Lower bounds from smaller clusters, for charges (+4, +1, −2, −3) of masses (2, 1.5, 1, 1) in a plane

Four point charges move in a continuous plane, with H = Σ pᵢ²/2mᵢ + Σᵢ<ⱼ qᵢqⱼ/rᵢⱼ and ħ = 1. Particles 1 to 4 have charges +4, +1, −2, −3 and masses 2, 1.5, 1, 1. E is the bottom of the spectrum, at zero total momentum. Labels such as 13 name groups of particles. Bound E by splitting H.

Bounds are rounded outwards (lower ones down, upper ones up). Gaps, and percentages of them, come from the printed numbers.

If H is split into pieces, E is at least the sum of their ground energies. An attraction −g/r with kinetic energy νk²/2, where the momentum k is conjugate to the separation, has the ground energy −2g²/ν. An isolated pair has ν = 1/mᵢ + 1/mⱼ:
attracting pairs | g | ν | energy alone
13 | 8 | 1.5 | −256/3
14 | 12 | 1.5 | −192
23 | 2 | 5/3 | −4.8
24 | 3 | 5/3 | −10.8

Drop the repulsions (12, 34) and divide each particle's kinetic energy equally among its attractions. Rounded down, the pairs get ν₁₃ = ν₁₄ = 0.75; ν₂₃ = ν₂₄ = 5/6, so E ≥ −2[64/0.75 + 144/0.75 + 4/(5/6) + 9/(5/6)] ≥ −585.87. Better, particle 1 gives all to 14; 2 gives 0.4 to 23 and 0.6 to 24; 3 gives all to 13; 4 gives all to 14. Then ν₁₃ = 1; ν₁₄ = 1.5; ν₂₃ = 4/15; ν₂₄ = 0.4, and E ≥ −2[64/1 + 144/1.5 + 4/(4/15) + 9/0.4] = −395.00.

At zero total momentum p₁ can be eliminated, and any combination Σcₙpₙ with cⱼ − cᵢ = 1 (and c₁ = 0) is conjugate to the separation of i and j. A semidefinite program picks
k₁₃ = 0.31p₂ + p₃ + 0.12p₄, ν₁₃ = 1.365
k₁₄ = 0.36p₂ + 0.24p₃ + p₄, ν₁₄ = 1.458
k₂₃ = −0.72p₂ + 0.28p₃ − 0.03p₄, ν₂₃ = 0.536
k₂₄ = −0.86p₂ − 0.09p₃ + 0.14p₄, ν₂₄ = 0.764
To three decimals, Σνk² is 1.163p₂² + 1.497p₃² + 1.493p₄² + p₂·p₃ + 0.991p₂·p₄ + 0.999p₃·p₄, and twice the kinetic energy is 1.167p₂² + 1.5p₃² + 1.5p₄² + p₂·p₃ + p₂·p₄ + p₃·p₄. Unrounded, the latter minus the former is positive semidefinite. So E ≥ −2[64/1.365 + 144/1.458 + 4/0.536 + 9/0.764] ≥ −329.79.

A triple can also keep part of a repulsion. Each takes a positive part of the kinetic form, which fixes its three ν (rounded here, with their shares of the isolated values; the rest of each is spent in triples that lack that pair). Its energy is at least inf (hφ)/φ for its Hamiltonian h and any φ > 0 (Barta). Here log φ is a polynomial of 255 terms in compactified distances, and Bernstein expansions verify the infimum. With optimized shares:
134: potential −7.36/r₁₃ − 9.24/r₁₄ + 6/r₃₄, with ν₁₃ = 1.300 (87%), ν₁₄ = 1.144 (76%), ν₃₄ = 1.477 (74%). Its pair 14 alone would have −149.3, and the triple is above −160.317.
123: potential −0.64/r₁₃ − 2/r₂₃ + 1.04/r₁₂, with ν₁₃ = 0.1968 (13%), ν₂₃ = 1.0663 (64%), ν₁₂ = 0.4465 (38%). Its pair 23 alone would have −7.503, and the triple is above −7.627.
124: potential −2.76/r₁₄ − 3/r₂₄ + 2.96/r₁₂, with ν₁₄ = 0.3560 (24%), ν₂₄ = 0.7322 (44%), ν₁₂ = 0.2636 (23%). Its pair 14 alone would have −42.80, and the triple is above −43.672.
No attraction goes to 234. So E ≥ −160.317 − 7.627 − 43.672 ≥ −211.62.

From above, 200 correlated Gaussians give E ≤ −207.70, in ball arithmetic. Relative to that energy:
pieces | E ≥ | gap | seconds
pairs, equal shares | −585.87 | 182% | –
pairs, tuned shares | −395.00 | 90% | –
pairs, mixed momenta | −329.79 | 59% | 0.04
triples | −211.62 | 1.9% | 150
Thus −211.62 ≤ E ≤ −207.70, from the row for triples. Triples close 97% of the gap that pairs leave.

The rest is uncertified. The triples' own trial energies add up to −210.07, so up to about 40% of their gap comes from bounding them, and the rest from the splitting. With the repulsions dropped, the best triples would give about −324. In the Gaussian state the repulsion is 14.1 (12) and 51.8 (34), or 54% of the pairs' gap of 122.09. Each triple's mean in that state exceeds its bound. The last column is the loss, relative to |E|, of the best splitting without that triple and its copies.
triple | mean | excess, over all copies | loss without it
134 | −158.931 | 1.386 | 36%
123 | −6.592 | 1.035 | 1.8%
124 | −42.183 | 1.489 | 7.2%

The relaxations' optimal ⟨1/r⟩, beside the Gaussian state's:
pairs | coupling | pairs' optimum | triples' optimum | Gaussians
12 | +4 | dropped | 4.2 | 3.53
13 | −8 | 23.4 | 12 | 11.9
14 | −12 | 32.9 | 30 | 30.6
23 | −2 | 14.9 | 5.8 | 4.11
24 | −3 | 15.7 | 5.1 | 3.69
34 | +6 | dropped | 8.4 | 8.64